Ground-state conditions that use the Hamiltonian: 6 electrons in 5 orbitals of hydrazoic acid

Hydrazoic acid (HN₃, SMILES N=[N+]=[N-], with its heavy atoms numbered from the left). It lies in the xy plane. Bond lengths in Å: N1–N2 1.19; N2–N3 1.12. We keep 6 electrons in 5 localized RHF/cc-pVDZ orbitals, and freeze the other 16. Filled in the mean field: 1 = σ(N1–N2), 2 = π(N2–N3), 3 = πz(N1–N2). Empty: 4 = π*(N2–N3), 5 = σ*(N1–N2).

H = Σ h_pq E_pq + ½ Σ (pq|rs)(E_pq E_rs − δ_qr E_ps), where E_pq = a_p†a_q + b_p†b_q, and a and b annihilate up and down electrons. Our bounds are for this finite model, defined by these rounded integrals, with h_pq = h_qp, (pq|rs) = (qp|rs) = (rs|pq) and all others zero. All energies are in millihartree.
h11 = −4211, h22 = −2842, h33 = −2849, h44 = −2374, h55 = −2568, h12 = −35, h14 = −37, h15 = 100, h24 = −455, h25 = −14, h45 = −13
(11|11) = 890, (11|22) = 478, (11|33) = 583, (11|44) = 485, (11|55) = 802, (22|22) = 580, (22|33) = 347, (22|44) = 554, (22|55) = 447, (33|33) = 565, (33|44) = 368, (33|55) = 598, (44|44) = 568, (44|55) = 467, (55|55) = 808
(12|12) = 30, (13|13) = 63, (14|14) = 28, (15|15) = 178, (23|23) = 4, (24|24) = 158, (25|25) = 18, (34|34) = 7, (35|35) = 35, (45|45) = 28
(11|12) = 5, (11|14) = 15, (11|15) = −34, (11|24) = 155, (11|25) = 9, (11|45) = −14, (22|12) = −2, (22|15) = −98, (22|24) = 32, (22|25) = −7, (22|45) = −11, (33|12) = 7, (33|14) = 8, (33|15) = 65, (33|24) = 70, (33|25) = 7, (33|45) = −4, (44|12) = 2, (44|14) = 2, (44|15) = −78, (44|24) = 2, (44|25) = −6, (44|45) = −12, (55|12) = 9, (55|14) = 14, (55|15) = 23, (55|24) = 139, (55|25) = 8, (55|45) = −12
(12|14) = 26, (12|15) = 8, (12|24) = −4, (12|25) = −19, (12|45) = −26, (13|23) = 1, (13|34) = −1, (13|35) = 19, (14|15) = 1, (14|24) = 2, (14|25) = −20, (14|45) = −22, (15|24) = −50, (15|25) = 6, (15|45) = 7, (23|34) = 1, (23|35) = 1, (24|25) = 2, (24|45) = −5, (25|45) = 18, (34|35) = −2

We want to raise a lower bound on the energy E of the lowest singlet by using that it is an eigenstate, and not just any state. The variational 2-RDM (two-electron reduced density matrix) lower bound, or bootstrap, is a semidefinite program. Its unknowns are the one- and two-body moments (expectation values), and it minimizes ⟨H⟩ under conditions that the true state meets. The moments that it finds, the minimizer, need not be those of any state. They can be taken real, and averaged over spin rotations and the changes of orbitals' signs that leave H unchanged. They obey the sum rules ⟨N⟩ = 6, ⟨E_pq N⟩ = 6⟨E_pq⟩ and ⟨S²⟩ = 0, with ⟨b_p†a_q S₊⟩ = 0 since S₊ = Σ a_p†b_p annihilates a singlet. The usual conditions are ⟨O†O⟩ ≥ 0 for every O that removes two electrons (the P condition), adds two (Q) or moves one (G), and each splits into a singlet and a triplet block by the spin of O. We first tried the removal, attachment and spin-flip conditions below on top of P, Q and G, with thresholds just under the exact ones, but together they closed only 1% of the gap. So, to give them more to do, we start with P and G alone. At each step we try further conditions, going on to larger ones, up to a limit, if none gains much. We shortlist them by their results, and from that list keep the cheapest that gains at least two thirds as much as the best.

For orbital 1, say, α1 = a1†a1, β1 = b1†b1, α1′ = 1 − α1, n1 = E11, m1 = 2 − n1, S1 is its spin, and z1, s1 and d1 project on zero, single and double occupation. A configuration lists the number of electrons in each orbital. The upper bound comes from a trial state, here the lowest singlet eigenvector, at −12368.303. Its main configurations, with their weights rounded down, are 22200 97.3%, 20220 2.1%, 02202 0.28%, 11211 0.12%, 22002 0.02%. Numbers are computed in floating point unless they are called proved. Proved bounds are rounded outwards. Unproved energies and gains can be off by 1 in their last digit, as we round them so that they add up. Working uses the printed numbers, an expectation value given without working uses the unrounded moments, and a 0 may be a small number rounded.

If O takes the state into sectors whose energies are all at least E + Δ, then ⟨O†[H, O]⟩ ≥ Δ⟨O†O⟩. With O a combination of single annihilators (removal) or creators (attachment), this is a matrix condition on the two-body moments, as in the extended Koopmans theorem. For spin flips, O is a combination of the a_p†b_q, and we add the same inequality for O†, which cancels the three-body terms.

We need proved thresholds Δ. The trial state proves E ≤ −12368.302, and P, Q and G prove these bounds on the neighbouring sectors, all rounded outwards.
Removing an electron gives a doublet, at least −11894.276. So removal energies are at least −11894.276 − (−12368.302) ≥ 474.
Adding an electron gives a doublet, at least −12110.878. So attachment energies are at least −12110.878 − (−12368.302) ≥ 257.
Flipping a spin gives a triplet, at least −12020.515. So spin-flip energies are at least −12020.515 − (−12368.302) ≥ 347.

Step 1. P and G give −12372.762, which leaves a gap of 4.459. We show a few of the moments, rounded, in units of 10⁻⁴. We mostly pick ones that differ a lot from the trial state's, or that a test below depends on.
moment | meaning | trial state | minimizer
m3 | holes in πz(N1–N2) | 6 | 57
z3 | πz(N1–N2) empty | 3 | −9
m1n5 | holes in σ(N1–N2) times electrons in σ*(N1–N2) | 132 | 179
m3n5 | holes in πz(N1–N2) times electrons in σ*(N1–N2) | 12 | 96
S2·S3 | spin correlation of π(N2–N3) and πz(N1–N2) | 0 | −60
E51² | a pair from σ(N1–N2) to σ*(N1–N2) | −1086 | −1256
E53² | a pair from πz(N1–N2) to σ*(N1–N2) | −342 | −844
Against the trial state, the minimizer changes the terms of H that move no electrons by +4.68. Among the others, it saves most on moving a pair from σ(N1–N2) to σ*(N1–N2) (−3.03), then a pair from πz(N1–N2) to σ*(N1–N2) (−1.76), then a pair from σ(N1–N2) to π*(N2–N3) (−1.75).
With K = n4 + n5 electrons excited, ⟨K(K − 1)⟩/⟨K⟩ would be 1 for double excitations alone. It is 1.01 in the trial state and 1.23 in the minimizer, whose excitations come in larger bunches.

The largest Δ at which each condition holds in the trial state is 492 for removal, 264 for attachment and 358 for spin flips, and in the minimizer 494, 266 and 30. That leaves out the eigenvectors of the right-hand side's matrix with eigenvalues under 0.0001.

At each step we search separately for broken removal, attachment and spin-flip inequalities, and reserve up to two numbered tests for them in this step, and up to one in each later step, even if other kinds of test promise more. To find the other numbered tests, we scan thousands of simple inequalities at the minimizer, and pick a few that it breaks, favouring short ones with a large estimated gain.

(1) This tests the energy of flipping a spin in πz(N1–N2), with O = a3†b3. We write out the commutator's largest terms, with the moments as plain numbers, and add the others last.
⟨[O†, [H, O]]⟩ = ⟨168 S1·S3 + (32/3) S2·S3 + (280/3) S3·S5 − (152/3) E53E31 − (8/3) E23E31 + (56/3) S3·S4 + (76/3) E51m3 + …⟩ = 168(0.0007) + (32/3)(−0.006) + (280/3)(−0.0002) − (152/3)(−0.0002) − (8/3)(−0.0016) + (56/3)(−0.0001) + (76/3)(0) + 0 ≈ 0.05
⟨O†O + OO†⟩ = ⟨m3 − 2 z3⟩ = 0.0075
With Δ = 347, ⟨[O†, [H, O]]⟩ − Δ⟨O†O + OO†⟩ = 0.05 − 347(0.0075) ≈ −2.55, which is impossible. The trial state gives 0.

(2) X = n5 − m1, the electrons in σ(N1–N2) and σ*(N1–N2) less 2, takes integer values, so X² ≥ X.
⟨X⟩ = ⟨n5 − m1⟩ = 121 − 74 = 47
⟨X²⟩ = ⟨m1 + n5 + 2 z1 + 2 d5 − 2 m1n5⟩ = 74 + 121 + 2(31) + 2(59) − 2(179) = 17
⟨½X(X − 1)⟩ = ½(17) − ½(47) = −15, which is impossible. The trial state gives 5.8. Mixing in 15/20.8 ≈ 72% of the trial state would repair it, so alone it can close at most that much of the gap.

Erdahl's T1 condition is ⟨O†O + OO†⟩ ≥ 0 for any sum O of products of three annihilators. The three-body terms cancel. Three sets in braces give the orbitals for each of O's three factors. We can ask that a few orbitals have a positive reduced density matrix, with only the electron numbers and spins that the other orbitals can complete. Its higher moments are new unknowns, shared with any other condition on those orbitals.
A condition's cost is its number of Lagrange multipliers: one for an equation or inequality, and r(r + 1)/2 for each spin block with r rows, which makes 1000 for P, Q and G. Its least eigenvalue is that of its matrix at the current minimizer, in the moments' units, with a row for each distinct product of operators. Its gain is the rise in the bound when we add it and solve again. A density matrix has a row for each allowed state. Higher moments are chosen to make the least eigenvalue as large as possible, even where kept conditions share them.
To search for good orbitals for a type of condition, we estimate the gains of many choices, solve with up to three of the most promising, and list the best. Other candidates may just take the orbitals of a numbered test. In all we solve with 10 conditions, and list 9.
condition | cost | least eigenvalue | gain
(2) alone | 1 | – | 0.451
(1) alone | 1 | – | 0.691
T1 on {2}{4}{2,3} | 7 | −21 | 0.875
removal energies ≥ 474 | 15 | – | 0.000
attachment energies ≥ 257 | 15 | – | 0.000
density matrix of {1,5} | 15 | −2.2 | 0.620
triplet Q | 55 | −13 | 1.018
singlet Q | 120 | −119 | 2.660
spin-flip energies ≥ 347 | 325 | – | 0.694
We keep singlet Q, and the gap falls to 1.799.

Step 2.
moment | meaning | trial state | minimizer
d5 | σ*(N1–N2) doubly occupied | 33 | 40
m1n4 | holes in σ(N1–N2) times electrons in π*(N2–N3) | 19 | 53
n4n5 | electrons in π*(N2–N3) times electrons in σ*(N1–N2) | 17 | 53
S2·S5 | spin correlation of π(N2–N3) and σ*(N1–N2) | 3 | 5
E51E42 | electrons from σ(N1–N2) to σ*(N1–N2) and from π(N2–N3) to π*(N2–N3) | 538 | 623

(3) The spin of π(N2–N3) can couple to σ*(N1–N2) only while that holds one electron, and S2·S5 is −¾ in a singlet and ¼ in a triplet. So S2·S5 ≤ ¼ s5.
⟨¼ s5 − S2·S5⟩ = ¼(7) − 5 = −3.25, which is impossible. The trial state gives 0.8. So alone it can close at most 3.25/4.05 ≈ 80% of the gap.

(4) The spin of σ*(N1–N2) can't pair fully with σ(N1–N2) and π*(N2–N3) at once. They have spin j ≤ 1, and its product with a spin ½ is at least −(j + 1)/2. So S5·(S1 + S4) ≥ −s5.
⟨s5 + S1·S5 + S4·S5⟩ = 7 + (−5) + (−6) = −4, which is impossible. The trial state gives 0.8. So alone it can close at most 4/4.8 ≈ 83% of the gap.

The stability condition is ⟨[O†, [H, O]]⟩ ≥ 0 for every combination O of the E_pq, which keeps N and S and so can't lower the energy.
condition | cost | least eigenvalue | gain
(4) alone | 1 | – | 0.100
(3) alone | 1 | – | 0.121
T1 on {4}{5}{1,4} | 7 | −4.3 | 0.049
density matrix of {2,5} | 15 | −1.7 | 0.133
removal energies ≥ 474 | 15 | – | 0.000
attachment energies ≥ 257 | 15 | – | 0.000
(4) for every choice of orbitals | 30 | – | 0.154
triplet Q | 55 | −5.0 | 0.353
stability condition | 325 | – | 0.000
spin-flip energies ≥ 347 | 325 | – | 0.031
The last addition has cut the gain of spin-flip energies ≥ 347 from 0.694 to 0.031. We keep triplet Q, and the gap falls to 1.446.

Step 3. The unit is now 10⁻⁵.
moment | meaning | trial state | minimizer
z1 | σ(N1–N2) empty | 304 | 354
z2 | π(N2–N3) empty | 2187 | 2253
m1n4 | holes in σ(N1–N2) times electrons in π*(N2–N3) | 194 | 464
n4n5 | electrons in π*(N2–N3) times electrons in σ*(N1–N2) | 172 | 485
E51² | a pair from σ(N1–N2) to σ*(N1–N2) | −10855 | −11567

T2 is like T1, but for products of a creator followed by two annihilators.
(5) This tests the amplitude for moving two electrons from σ(N1–N2) and π*(N2–N3) to π(N2–N3) and σ*(N1–N2) with the T2 operators u = b2†a2a4, v = b2†a1a5, w = b3†a3a4 and x = b1†a2a5, writing (u,v) for ⟨u†v + vu†⟩.
(u,u) = ⟨α2β2′α4 + α2′β2α4′⟩ = ⟨α2′ − α2′β2′ − α2′α4 + β2′α4⟩ = 2313 − 2253 − 2308 + 2277 = 29
(v,v) = ⟨α1β2′α5 + α1′β2α5′⟩ = ⟨α1′ − α1′β2′ − α1′α5 + β2′α5⟩ = 398 − 126 − 396 + 111 = −13, which is already impossible
(w,w) = ⟨α3β3′α4 + α3′β3α4′⟩ = ⟨α3′ − α3′β3′ − α3′α4 + β3′α4⟩ = 62 − 45 − 37 + 24 = 4
(x,x) = ⟨β1′α2α5 + β1α2′α5′⟩ = ⟨α2′ − β1′α2′ + β1′α5 − α2′α5⟩ = 2313 − 126 + 368 − 85 = 2470
(u,v) = ⟨a1†a5†a4a2⟩ = 3
(u,w) = ⟨−a2†b3†b2a3⟩ = −9
(u,x) = ⟨−a5†b2†b1a4⟩ = −363
(v,w) = 0
(v,x) = ⟨−a2†b2†b1a1⟩ = −176
(w,x) = 0
For O = 6u + 4v + 3w + x, (O,O) = 36(29) + 16(−13) + 9(4) + 2470 + 48(3) + 36(−9) + 12(−363) + 24(0) + 8(−176) + 6(0) = −2602, which is impossible. The trial state gives 544. So alone it can close at most 2602/3146 ≈ 83% of the gap.

(6) W = 2 S1·S2 + S1·S5 vanishes unless σ(N1–N2) has an unpaired electron. If only orbital 2 has one too, W ≥ −3/2, and if only 5 has, W ≥ −¾. If both have, W is ¾ in the quartet and −¾ ± ½√3 in the doublets. So, rounding down, W ≥ −(13/8) s1.
⟨(13/8) s1 + 2 S1·S2 + S1·S5⟩ = (13/8)(88) + 2(−70) + (−41) = −38, which is impossible. The trial state gives 5.8.

We solve with 8 conditions, and list 7.
condition | cost | least eigenvalue | gain
(6) alone | 1 | – | 0.068
(5) alone | 1 | – | 0.338
(5) with any coefficients | 10 | −47 | 0.358
removal energies ≥ 474 | 15 | – | 0.000
attachment energies ≥ 257 | 15 | – | 0.000
T1 on {4}{4,5}{1,2,4} | 31 | −53 | 0.172
spin-flip energies ≥ 347 | 325 | – | 0.020
We keep (5) alone, and the gap falls to 1.108.

Step 4. The unit is now 10⁻⁴.
moment | meaning | trial state | minimizer
m1n5 | holes in σ(N1–N2) times electrons in σ*(N1–N2) | 132 | 141
m3n4 | holes in πz(N1–N2) times electrons in π*(N2–N3) | 1 | 30
n4n5 | electrons in π*(N2–N3) times electrons in σ*(N1–N2) | 17 | 56
E21E54 | electrons from σ(N1–N2) to π(N2–N3) and from π*(N2–N3) to σ*(N1–N2) | 136 | 171
E41E52 | electrons from σ(N1–N2) to π*(N2–N3) and from π(N2–N3) to σ*(N1–N2) | 134 | 238
Against the trial state, the minimizer changes the terms of H that move no electrons by +1.49. Among the others, it saves most on moving two electrons from σ(N1–N2) and π(N2–N3) to π*(N2–N3) and σ*(N1–N2) (−1.00), then a pair from π(N2–N3) to π*(N2–N3) (−0.67), then a pair from πz(N1–N2) to σ*(N1–N2) (−0.55).
⟨K(K − 1)⟩/⟨K⟩ is 1.17, against 1.01 in the trial state.

(7) This tests the amplitude for moving a pair from π(N2–N3) to π*(N2–N3) with the T2 operators u = b4†a1a4, v = b5†a1a5, w = b4†a2a5 and x = b2†a4a5.
(u,u) = ⟨α1α4β4′ + α1′α4′β4⟩ = ⟨α4 − α1′α4 + α1′β4 − α4β4⟩ = 236 − 8 + 11 − 232 = 7
(v,v) = ⟨α1α5β5′ + α1′α5′β5⟩ = ⟨α5 − α1′α5 + α1′β5 − α5β5⟩ = 43 − 37 + 34 − 38 = 2
(w,w) = ⟨α2β4′α5 + α2′β4α5′⟩ = ⟨α5 + α2′β4 − α2′α5 − β4α5⟩ = 43 + 229 − 12 − 16 = 244
(x,x) = ⟨β2′α4α5 + β2α4′α5′⟩ = ⟨1 − β2′ − α4 − α5 + β2′α4 + β2′α5 + α4α5⟩ = 10000 − 233 − 236 − 43 + 229 + 14 + 12 = 9743
(u,v) = ⟨−a4†b5†b4a5⟩ = −4
(u,w) = ⟨a2†a5†a4a1⟩ = 49
(u,x) = ⟨a5†b4†b2a1⟩ = 238
(v,w) = ⟨−a2†b5†b4a1⟩ = −36
(v,x) = ⟨−a4†b5†b2a1⟩ = −179
(w,x) = ⟨−a4†b4†b2a2⟩ = 1478
For O = 15u − 14v − 11w + x, (O,O) = 225(7) + 196(2) + 121(244) + 9743 − 420(−4) − 330(49) + 30(238) + 308(−36) − 28(−179) − 22(1478) = −4708, which is impossible. The trial state gives 1141. So alone it can close at most 4708/5849 ≈ 80% of the gap.

(8) This tests the amplitude for moving a pair from σ(N1–N2) to πz(N1–N2) with the T1 operators u = a1b1a5, v = a1a2b4, w = a3b3a5 and x = a1b1a4.
(u,u) = ⟨α1β1α5 + α1′β1′α5′⟩ = ⟨α5 + α1′β1′ − α1′α5 − β1′α5⟩ = 2.7
(v,v) = ⟨α1α2β4 + α1′α2′β4′⟩ = ⟨β4 + α1′α2′ − α1′β4 − α2′β4⟩ = 1.7
(w,w) = ⟨α3β3α5 + α3′β3′α5′⟩ = ⟨α5 + α3′β3′ − α3′α5 − β3′α5⟩ = 37.5
(x,x) = ⟨α1β1α4 + α1′β1′α4′⟩ = ⟨α4 + α1′β1′ − α1′α4 − β1′α4⟩ = 246.9
(u,v) = ⟨−a5†b1†b4a2⟩ = −2.2
(u,w) = ⟨a3†b3†b1a1⟩ = 14.1
(u,x) = ⟨a5†a4 − a5†a4α1′ − a5†a4β1′⟩ = 13.3
(v,w) = 0
(v,x) = ⟨−a2†b4†b1a4⟩ = 0.1
(w,x) = 0
For O = 17u + 8v − 6w − x, (O,O) = 289(2.7) + 64(1.7) + 36(37.5) + 246.9 + 272(−2.2) − 204(14.1) − 34(13.3) − 96(0) − 16(0.1) + 12(0) ≈ −1443, which is impossible. The trial state gives 475.

Braces limit O to some orbitals. Doublet or quartet limits O to that spin.
We solve with 18 conditions, and list 11.
condition | cost | least eigenvalue | gain
(7) alone | 1 | – | 0.261
T1 on {2}{4}{1,2} | 7 | −0.52 | 0.002
(5) with any coefficients | 10 | −0.85 | 0.020
(8) with any coefficients | 10 | −3.8 | 0.119
(7) with any coefficients | 10 | −9.4 | 0.296
attachment energies ≥ 257 | 15 | – | 0.000
density matrix of {1,4} | 15 | −1.1 | 0.033
removal energies ≥ 474 | 15 | – | 0.000
T1 on {1,3,5} | 37 | −2.3 | 0.051
quartet T2 on {4,5}†{1,4,5}{2,4,5} | 78 | −8.6 | 0.361
spin-flip energies ≥ 347 | 325 | – | 0.001
We keep (7) alone, and the gap falls to 0.847.

Step 5. The unit is now 10⁻⁵.
moment | meaning | trial state | minimizer
d5 | σ*(N1–N2) doubly occupied | 329 | 349
m3n4 | holes in πz(N1–N2) times electrons in π*(N2–N3) | 12 | 258
n4n5 | electrons in π*(N2–N3) times electrons in σ*(N1–N2) | 172 | 530
S1·S2 | spin correlation of σ(N1–N2) and π(N2–N3) | −83 | −93
E42² | a pair from π(N2–N3) to π*(N2–N3) | −29141 | −29578

(9) This tests the spins and occupations of σ(N1–N2), π*(N2–N3) and σ*(N1–N2) with the T2 operators u = b5†a4a5, v = b1†a1a2, w = b4†a1a5 and x = b1†a1a4.
(u,u) = ⟨α4α5β5′ + α4′α5′β5⟩ = ⟨β5 + α4α5 − α4β5 − α5β5⟩ = 417 + 96 − 169 − 349 = −5, which is already impossible
(v,v) = ⟨α1β1′α2 + α1′β1α2′⟩ = ⟨β1′ − α1′β1′ + α1′α2′ − β1′α2′⟩ = 369 − 308 + 38 − 100 = −1, which is already impossible
(w,w) = ⟨α1β4′α5 + α1′β4α5′⟩ = ⟨α5 + α1′β4 − α1′α5 − β4α5⟩ = 417 + 102 − 355 − 169 = −5, which is already impossible
(x,x) = ⟨α1β1′α4 + α1′β1α4′⟩ = ⟨α1′ − α1′β1′ − α1′α4 + β1′α4⟩ = 369 − 308 − 76 + 102 = 87
(u,v) = 0
(u,w) = ⟨−a4†b4†b5a1⟩ = −18
(u,x) = ⟨a1†b5†b1a5⟩ = 29
(v,w) = ⟨−a5†b1†b4a2⟩ = −18
(v,x) = ⟨−a4†a2α1′ + a4†a2β1′⟩ = −11 + 15 = 4
(w,x) = ⟨−a4†b4†b1a5⟩ = −18
For O = 3u + 2v + 2w − x, (O,O) = 9(−5) + 4(−1) + 4(−5) + 87 + 12(0) + 12(−18) − 6(29) + 8(−18) − 4(4) − 4(−18) = −460, which is impossible. The trial state gives 151. So alone it can close at most 460/611 ≈ 75% of the gap.

(10) The spin of σ(N1–N2) can't pair fully with π(N2–N3) and σ*(N1–N2) at once. They have spin j ≤ 1. So S1·(S2 + S5) ≥ −s1.
⟨s1 + S1·S2 + S1·S5⟩ = 122 + (−93) + (−43) = −14, which is impossible. The trial state gives 6.4. So alone it can close at most 14/20.4 ≈ 69% of the gap.

We solve with 27 conditions, and list 12. From a long list like this one we also drop some at random, but never the best of all.
condition | cost | least eigenvalue | gain
(10) alone | 1 | – | 0.015
(9) alone | 1 | – | 0.033
(9) with any coefficients | 10 | −29 | 0.045
attachment energies ≥ 257 | 15 | – | 0.000
removal energies ≥ 474 | 15 | – | 0.000
quartet T2 on {4,5}†{1,4,5}{2,4,5} | 78 | −44 | 0.142
density matrix of {1,2,5} | 91 | −2.7 | 0.183
T1 on {4,5}{1,2,4}{1,2,5} | 181 | −45 | 0.141
T1 on {1,2,4,5} | 220 | −54 | 0.218
density matrices of {1,2,5}, {1,4,5} and {2,4,5} | 273 | −7.7 | 0.439
quartet T2 on {1,2,4,5} | 300 | −66 | 0.784
spin-flip energies ≥ 347 | 325 | – | 0.030
The last addition has raised the gain of spin-flip energies ≥ 347 from 0.001 to 0.030. We keep quartet T2 on {1,2,4,5}, and the gap falls to 0.063.

How much does the threshold matter? The least spin-flip energy, from the sectors' lowest eigenvalues, is 356.3. We impose the spin-flip condition with several thresholds, valid or not.
Δ | bound at the start | with our other additions
247 | −12372.076 | −12368.363
347 | −12372.068 | −12368.363
362 | −12370.801 | −12366.188
407 | over 100 above the trial state | over 100 above the trial state
457 | over 100 above the trial state | over 100 above the trial state
From Δ = 362 on, a result lies above the trial state's −12368.303. So a threshold that is only guessed can give a false bound.

T2′ extends T2 by letting each of its two squares add its own single annihilators, on any of the same orbitals, to O.
Our five additions cost 477. Leaving out each addition in turn would lose 0.952, 0.000, 0.000, 0.000 and 0.784. So triplet Q, for one, could now be dropped. For comparison, P, Q and G leave 1.446 alone, or 0.001 with all of T2′.

For the conditions that we kept, the Lagrange multipliers write H as a constant plus terms with nonnegative expectation values (a sum-of-squares certificate, too long to print). Rounding them and the trial state, checking in exact arithmetic and rounding the result outwards proves −12368.366 ≤ E ≤ −12368.302.
Evaluating the certificate in the trial state shows where the remaining gap is, rounded so as to add up: 0.007 in P, 0.031 in G, 0.017 in singlet Q and 0.008 in quartet T2 on {1,2,4,5}. The other conditions have under 0.001 each.